Local energies of the Ising chain with a Dzyaloshinskii–Moriya term

Each site n ∈ ℤ has a spin ½, with Pauli matrices Xₙ, Yₙ, Zₙ, and

H = Σₙ [−ZₙZₙ₊₁ + 1.5 XₙZₙ₊₁ − 1.5 ZₙXₙ₊₁ − Xₙ].

Bound the ground-state energy per site, e, by Barta's inequality with Jastrow functions.

Bounds are rounded outwards (lower ones down, upper ones up). Gaps come from the printed bounds.

No pattern of turns by π about z, repeating every one or two sites, makes all off-diagonal elements negative. So replace each by minus its size, which gives an energy e′ ≤ e. The gaps below include e − e′. The ground state is then nonnegative, so for any ψ > 0, e′ is an average of the local energy Hψ/ψ per site over configurations, and at least its minimum.

For ψ = 1 the local energy is −2 on the repeated pattern ↑, 0 on ↑↓ and −3 on ↑↑↓↓, and a search of all patterns finds nothing lower than −3.

For ψ = Πₙ u^((1/2) ZₙZₙ₊₁) v^((1/2) ZₙZₙ₊₂), lowering Zₙ multiplies ψ by u^(−Zₙ₋₁ − Zₙ₊₁) v^(−Zₙ₋₂ − Zₙ₊₂) (with the values before the move).

pattern | local energy | at u = 8/5, v = 9/10
↑ | −1 − u⁻²v⁻² | −1.4823
↑↓ | 1 − u²v⁻² | −2.1605
↑↑↓ | −5/3 − (1/3)u²v² | −2.3579
↑↑↑↓ | −0.25(u⁻²v² + u²v²) − 1.5v⁻² | −2.4494
↑↑↓↓ | −3v² | −2.4300
↑↑↑↓↓↓ | −7/3 − (1/3)u⁻²v² | −2.4388
↑↑↑↓↑↓↓↓ | −0.5 − 0.25(u⁻²v² + u²) − v⁻² | −2.4537

Each piece of the local energy depends on at most five consecutive spins, so a configuration is a path through overlapping words, and the lowest is a cycle. The table shows a few, including the lowest from a search of them all, the pattern ↑↑↑↓↑↓↓↓, so e ≥ −2.4537.

For ψ = Πₙ u^((1/2) ZₙZₙ₊₁) v^((1/2) ZₙZₙ₊₂) w^((1/2) ZₙZₙ₊₃), lowering Zₙ multiplies ψ by u^(−Zₙ₋₁ − Zₙ₊₁) v^(−Zₙ₋₂ − Zₙ₊₂) w^(−Zₙ₋₃ − Zₙ₊₃).

pattern | local energy | at u = 23/18, v = 15/17, w = 24/25
↑ | −1 − u⁻²v⁻²w⁻² | −1.8536
↑↓ | 1 − u²v⁻²w² | −0.9327
↑↑↓ | 1/3 − 2w⁻² − (1/3)u²v²w⁻² | −2.2966
↑↑↑↓ | −0.25(u⁻²v²w⁻² + u²v²w²) − 1.5v⁻² | −2.3489
↑↑↑↑↓ | −0.2 − 0.4u⁻² − 1.2v⁻²w⁻² − 0.2u²v²w² | −2.3517
↑↑↑↓↓ | −1.4 − 0.2u⁻²v²w² − 1.2v²w² | −2.3489
↑↑↑↓↑↑↓↓ | −0.5 − 0.125(u⁻²v² + u²v²) − 0.5(v⁻² + v²w⁻² + v²) − 0.25v²w² | −2.3518

With words of seven spins, the search finds no cycle below the pattern ↑↑↑↓↑↑↓↓, so e ≥ −2.3518.

A matrix-product state of bond dimension 32 gives e ≤ −2.093. Each row below optimizes one factor for every product of z components of its type. The factors printed above were simplified, so a row of the same type can do better. A gap is the distance to −2.093 as a fraction of |e| ≈ 2.093.

products | factors | e ≥ | gap | some lowest patterns | time
one site | 1 | −3 | 43% | ↑↑↓↓ | 0.01 s
pairs, distance ≤ 1 | 2 | −3 | 43% | ↑↑↓↓ | 0.01 s
pairs, distance ≤ 2 | 3 | −2.441 | 17% | ↑↑↓↓, ↑↑↑↓↓↓, ↑↑↑↓↑↓↓↓ | 0.01 s
pairs, distance ≤ 3 | 4 | −2.351 | 12% | ↑↑↑↓, ↑↓↓↓, ↑↑↑↑↓ | 0.01 s
pairs, distance ≤ 4 | 5 | −2.351 | 12% | ↑↑↑↓↓, ↑↑↓↓↓, ↑↑↑↓↓↑↓↓↓ | 0.04 s
pairs, distance ≤ 5 | 6 | −2.348 | 12% | ↑↑↑↓↓, ↑↑↓↓↓, ↑↑↑↓↑↑↓↓↑↓↓↓ | 0.03 s
pairs, distance ≤ 6 | 7 | −2.348 | 12% | ↑↑↑↓↓, ↑↑↓↓↓, ↑↑↑↑↓↑↑↑↓↓ | 0.08 s
degree ≤ 4, distance ≤ 4 | 15 | −2.279 | 8.9% | ↑, ↓, ↑↓ | 0.08 s
degree ≤ 4, distance ≤ 5 | 26 | −2.254 | 7.7% | ↑, ↓, ↑↓ | 0.4 s

So local energies and that state give −2.254 ≤ e ≤ −2.093. The lower bound comes from the optimized factors of the row “degree ≤ 4, distance ≤ 5”, by a separate certificate that is not printed. For comparison, locally translation-invariant density matrices on six spins give e ≥ −2.168 (0.1 s), a gap of 0.075, which is 2.1 times narrower than the 0.161 of local energies. Altogether, with those density matrices, −2.168 ≤ e ≤ −2.093.